Ising model on the rock-salt lattice, with J₁, J₂, J₃ and h

The infinite rock-salt lattice consists of the integer points (x, y, z), of type A where x + y + z is even and B where it is odd, with metric R² = x² + y² + z². Each site has a spin σ = ±1, and H = Σ J σᵢσⱼ − Σ h σᵢ, counting each pair once, with couplings labelled by symmetry class.

class | R² | example | pairs per site
1 | 1 | (0,0,0) to (1,0,0), A–B | 3
2 | 2 | (0,0,0) to (1,1,0), A–A | 3
3 | 3 | (0,0,0) to (1,1,1), A–B | 4

Bound the ground-state energy per site, E₀, for (J₁, J₂, J₃, h) = (3, 1, 1, 24), (5, 1, −5, 23), (3, 2, 1, 8) and (−4, 3, 1, 1).

With spatial averages M = ⟨σ⟩ and C = ⟨σᵢσⱼ⟩, the energy per site is E = 3J₁C₁ + 3J₂C₂ + 4J₃C₃ − (1/2)hM_A − (1/2)hM_B. An inequality that holds in every state of a small cluster can be averaged over all the cluster's symmetry images. That makes it a linear constraint on these moments in any configuration, periodic or not. Below, a, b, c, … are the values on a cluster's sites, in order, and brackets give the classes of their pairs. Each step adds a constraint that the last optimum violates, and minimizes E again. The steps were picked from a wider search, with the final certificate known.

For (3, 1, 1, 24), E = −12M_A − 12M_B + 9C₁ + 3C₂ + 4C₃. Term by term, E ≥ −40 at the moments (M_A, M_B, C₁, C₂, C₃) = (1, 1, −1, −1, −1).
On the pair a (0,0,0), b (1,0,0) [types AB; in class 1], L₁ = ⟨(1−a)(1−b)⟩ = 1 − M_A − M_B + C₁ ≥ 0. It was −2 at the last optimum; now linear programming gives E ≥ −22 at (1, 1, 1, −1, −1).
On (0,0,0), (1,1,1) [types AB; in class 3], L₂ = ⟨(1−a)(1−b)⟩ = 1 − M_A − M_B + C₃ ≥ 0. It was −2; now E ≥ −16 at (1, −1, −1, −1, −1).
On the equilateral triangle a (0,0,0), b (1,1,0), c (1,0,1) [types AAA; all pairs in class 2], ⟨(a+b+c)²⟩ = 3 + 6C₂ ≥ 1, as the sum is odd, so L₃ = 1 + 3C₂ ≥ 0. It was −2; now E ≥ −14 at (1, −1, −1, −1/3, −1).
On (0,0,0), (1,1,0), (0,0,1) [types AAB; ac in class 1; ab in 2; bc in 3], (a+b+c)² ≥ 1 gives L₄ = 1 + C₁ + C₂ + C₃ ≥ 0. It was −4/3; now E ≥ −40/3 at (1, −1/3, −1/3, −1/3, −1/3).
On the tetrahedron a (0,0,0), b (1,0,0), c (1,1,0), d (1,0,1) [types ABAA; ab, bc, bd in 1; ac, ad, cd in 2], ⟨(a+b+c+d−1)²⟩ = 5 − 6M_A − 2M_B + 6C₁ + 6C₂ ≥ 1, so L₅ = 2 − 3M_A − M_B + 3C₁ + 3C₂ ≥ 0. It was −8/3, but (−1/3, 1, −1/3, −1/3, −1/3) still reaches −40/3.
On the regular tetrahedron a (0,0,0), b (1,1,0), c (1,0,1), d (0,1,1) [types AAAA; all pairs in class 2], ⟨(a+b+c+d+1)²⟩ = 5 + 8M_A + 12C₂ ≥ 1, so L₆ = 1 + 2M_A + 3C₂ ≥ 0. It was −2/3; now E ≥ −13 at (0, 1, 0, −1/3, 0).
The certificate is E + 13 = (15/2)L₁ + 4L₂ + (1/2)L₅ + (1/2)L₆, in which no term is negative. From above, a search of periodic cells suggests σ = −1 only at (0,0,0), with periods (1,0,1), (1,0,−1), (0,2,0) (4-site cell). Per cell 6 of 12, 8 of 12 and 8 of 16 pairs are antiparallel, which matches the optimum, so E₀ = −13.
Relative to the ordering energy (a uniformly random configuration’s energy minus this one’s), 13, the gap went 208%, 69%, 23%, 7.7%, 2.6%, 2.6%, 0, and dropping one constraint reopens it to 59% (L₁), 54% (L₂), 2.6% (L₅) or 2.6% (L₆). For general couplings the multipliers are (30J₁ − 12J₂ + 24J₃ − 3h)/4 on L₁, 4J₃ on L₂, (4J₂ + h − 6J₁ − 8J₃)/4 on L₅, (6J₁ + 8J₃ − h)/4 on L₆ and 2J₂ + h − 6J₁ − 8J₃ on (1 − M_B). Varying h alone, the proof holds for 24 ≤ h ≤ 26.

For (5, 1, −5, 23), E = −(23/2)M_A − (23/2)M_B + 15C₁ + 3C₂ − 20C₃. With L₁ to L₆, E ≥ −35 at (−1/2, 1/2, −1, 0, 1).
On (0,0,0), (1,0,0), (1,1,0) [types ABA; ab, bc in 1; ac in 2], (a+b+c)² ≥ 1 gives L₇ = 1 + 2C₁ + C₂ ≥ 0. It was −1; now E ≥ −67/2 at (−1/5, 4/5, −2/5, −1/5, 1).
On the sites of L₂, L₈ = ⟨(1+a)(1−b)⟩ = 1 + M_A − M_B − C₃ ≥ 0. It was −1; now E ≥ −33 at (1/5, 1/5, −3/5, 1/5, 1).
On the sites of L₄, (a−b+c)² ≥ 1 gives L₉ = 1 + C₁ − C₂ − C₃ ≥ 0. It was −4/5; now E ≥ −63/2 at (1/2, 1/2, 0, 0, 1).
The certificate is E + 63/2 = (33/4)L₁ + (13/8)L₅ + (13/8)L₈ + (15/8)L₉ + (33/2)(1 − C₃). Take σ = −1 only at (0,0,0), (1,1,1), with periods (2,0,0), (0,2,0), (0,0,2) (8-site cell). Per cell 12 of 24, 12 of 24 and 0 of 32 pairs are antiparallel, which matches the optimum, so E₀ = −63/2.
Relative to the ordering energy, 63/2, the gap went 11%, 6.3%, 4.8%, 0, and dropping one constraint reopens it to 17% (L₁), 6.9% (L₅), 5.2% (L₈) or 4.8% (L₉). As C₁ = −(1/2)L₁ + (1/4)L₅ + (1/4)L₈ + (3/4)L₉ − (1 − C₃), any configuration within ε of E₀ has −(2/33)ε ≤ C₁ ≤ (2/5)ε.

For (3, 2, 1, 8), E = −4M_A − 4M_B + 9C₁ + 6C₂ + 4C₃. With L₁ to L₉, E ≥ −44/5 at (−1/5, 4/5, −2/5, −1/5, −2/5).
On a (0,0,0), b (1,0,0), c (1,1,0), d (1,0,1), e (0,1,1) [types ABAAA; ab, bc, bd in 1; ac, ad, ae, cd, ce, de in 2; be in 3], ⟨(a+2b+c+d+e−1)²⟩ = 9 − 8M_A − 4M_B + 12C₁ + 12C₂ + 4C₃ ≥ 1, so L₁₀ = 2 − 2M_A − M_B + 3C₁ + 3C₂ + C₃ ≥ 0. It was −3/5; now E ≥ −17/2 at (−1/2, 1, −1/2, 0, −1/2).
The certificate is E + 17/2 = (7/2)L₁ + (7/2)L₄ + (1/4)L₆ + (1/4)L₇ + (1/2)L₁₀. Take σ = −1 only at (0,0,0), (1,1,0), (1,0,1), with periods (2,0,0), (0,2,0), (0,0,2) (8-site cell). Per cell 18 of 24, 12 of 24 and 24 of 32 pairs are antiparallel, which matches the optimum, so E₀ = −17/2.
Relative to the ordering energy, 17/2, the gap went 3.5%, 0, and dropping one constraint reopens it to 1.2% (L₇) or 3.5% (L₁₀). Dropping just L₁, L₄ or L₆ costs nothing. The simpler choice of σ = −1 on type A and σ = +1 on type B has moments (−1, 1, −1, 1, −1), so the certificate's nonzero terms are L₆ = 2 and L₁₀ = 2, and it lies (1/4)·2 + (1/2)·2 = 3/2 above the lower bound.

For (−4, 3, 1, 1), E = −(1/2)M_A − (1/2)M_B − 12C₁ + 9C₂ + 4C₃. With L₁ to L₁₀, E ≥ −19 at (1, −1, 1, −1/3, −1).
On the sites of L₇, (a−b+c)² ≥ 1 gives L₁₁ = 1 − 2C₁ + C₂ ≥ 0. It was −4/3; now E ≥ −11 at (1, −1, 1/3, −1/3, −1).
The certificate is E + 11 = (1/2)L₂ + L₃ + 6L₁₁ + (7/2)(1 + C₃). Take σ = −1 only where y ≡ 0 mod 2 (4-site cell). Per cell 4 of 12, 8 of 12 and 16 of 16 pairs are antiparallel, and the moments are (0, 0, 1/3, −1/3, −1), so E₀ = −11.
Relative to the ordering energy, 11, the gap went 73%, 0, and dropping one constraint reopens it to 4.5% (L₂) or 73% (L₁₁). Dropping just L₃ costs nothing. The simpler choice of σ = +1 everywhere has moments (1, 1, 1, 1, 1), so the certificate's nonzero terms are L₃ = 4 and 1 + C₃ = 2, and it lies 4 + (7/2)·2 = 11 above the lower bound.

The searches whose results were kept took 1 s.